Bazley's bounds for two particles on a sphere around a magnetic monopole, with softened dipolar repulsion

Two charged particles on a sphere that is pierced evenly by one flux quantum have H = ½(π₁² + π₂²) + V, with V = 30/(1 + r³) along the chord r, for unit radius. The π are kinetic momenta, every Landau level is kept, and there is no Zeeman term. E is the lowest level with total angular momentum 0, whose states are spatially antisymmetric.

Bounds are rounded outwards (lower ones down, upper ones up). Gaps come from the printed numbers.

Write the state as f(r) times the free state in the lowest Landau level. On f, H = 1/2 + K + V, and means ⟨…⟩ have the weight r³ on [0, 2]. Here Krᵏ = ¼k(k + 4) rᵏ − k(k + 2) rᵏ⁻², so Kr² = −8 + 3r² and Kr⁴ = −24r² + 8r⁴. ⟨Krᵏ⟩ = 0 and ⟨r⟩ = 8/5 give ⟨r²⟩ = 8/3, ⟨r³⟩ = 32/7, ⟨r⁴⟩ = 8, ⟨r⁵⟩ = 128/9, ⟨r⁶⟩ = 128/5, ⟨r⁷⟩ = 512/11, ⟨r⁸⟩ = 256/3, ⟨r⁹⟩ = 2048/13 and ⟨r¹¹⟩ = 8192/15.

K has eigenfunctions f₀ = 1, f₁ = 1 − (3/8)r² and f₂ = 1 − r² + (5/24)r⁴, at 0, 3 and 8, and ⟨f₁²⟩ = ⟨1 − (3/4)r² + (9/64)r⁴⟩ = 1 − 2 + 9/8 = 1/8 and ⟨f₂²⟩ = ⟨1 − 2r² + (17/12)r⁴ − (5/12)r⁶ + (25/576)r⁸⟩ = 1 − 16/3 + 34/3 − 32/3 + 100/27 = 1/27. If P projects on the first n, Schwarz's inequality gives Bazley's V ≥ P(PV⁻¹P)⁻¹P. K plus this smaller operator is an n × n matrix with all other levels untouched, so its levels are lower bounds. V⁻¹ = (1 + r³)/30 needs
⟨f₀|1 + r³|f₀⟩ = ⟨1 + r³⟩ = 1 + 32/7 = 39/7
⟨f₀|1 + r³|f₁⟩ = ⟨1 − (3/8)r² + r³ − (3/8)r⁵⟩ = 1 − 1 + 32/7 − 16/3 = −16/21
⟨f₁|1 + r³|f₁⟩ = ⟨1 − (3/4)r² + r³ + (9/64)r⁴ − (3/4)r⁵ + (9/64)r⁷⟩ = 1063/1848
⟨f₀|1 + r³|f₂⟩ = ⟨1 − r² + r³ + (5/24)r⁴ − r⁵ + (5/24)r⁷⟩ = 32/693
⟨f₁|1 + r³|f₂⟩ = ⟨1 − (11/8)r² + r³ + (7/12)r⁴ − (11/8)r⁵ − (5/64)r⁶ + (7/12)r⁷ − (5/64)r⁹⟩ = −1264/9009
⟨f₂|1 + r³|f₂⟩ = ⟨1 − 2r² + r³ + (17/12)r⁴ − 2r⁵ − (5/12)r⁶ + (17/12)r⁷ + (25/576)r⁸ − (5/12)r⁹ + (25/576)r¹¹⟩ = 4489/27027.
Normalized, V⁻¹ ≈ [[0.1857, −0.07183, 0.007998], [−0.07183, 0.1534, −0.06873], [0.007998, −0.06873, 0.1495]], which is inverted before rounding.
n = 1 gives the level 30/(39/7) ≈ 5.385, but f₁ stays at 3, so only E − 1/2 ≥ 3.
For n = 2, inverting and adding K gives [[6.5757, 3.0794], [3.0794, 10.9614]], with lowest eigenvalue 8.76855 − √(2.19285² + 3.0794²) ≈ 4.988 < 8, so E − 1/2 ≥ 4.988.
For n = 3, inverting and adding K gives [[6.7961, 3.8033, 1.3852], [3.8033, 13.3396, 4.5508], [1.3852, 4.5508, 16.7081]], with lowest eigenvalue 5.008 < 15, so E − 1/2 ≥ 5.007.

Rayleigh–Ritz in the same functions gives upper bounds. Here are the bounds on E − 1/2, with gaps relative to V's shift of this level, about 5.01.
n | lower | upper | gap
1 | 3.000 | 6.825 | 76%
2 | 4.988 | 5.067 | 1.6%
4 | 5.0082276 | 5.0082310 | 6.8×10⁻⁵%
8 | 5.008230173 | 5.008230186 | 2.6×10⁻⁷%
16 | 5.00823018382 | 5.00823018383 | 2.0×10⁻¹⁰%
Altogether 5.50823018382 ≤ E ≤ 5.50823018383.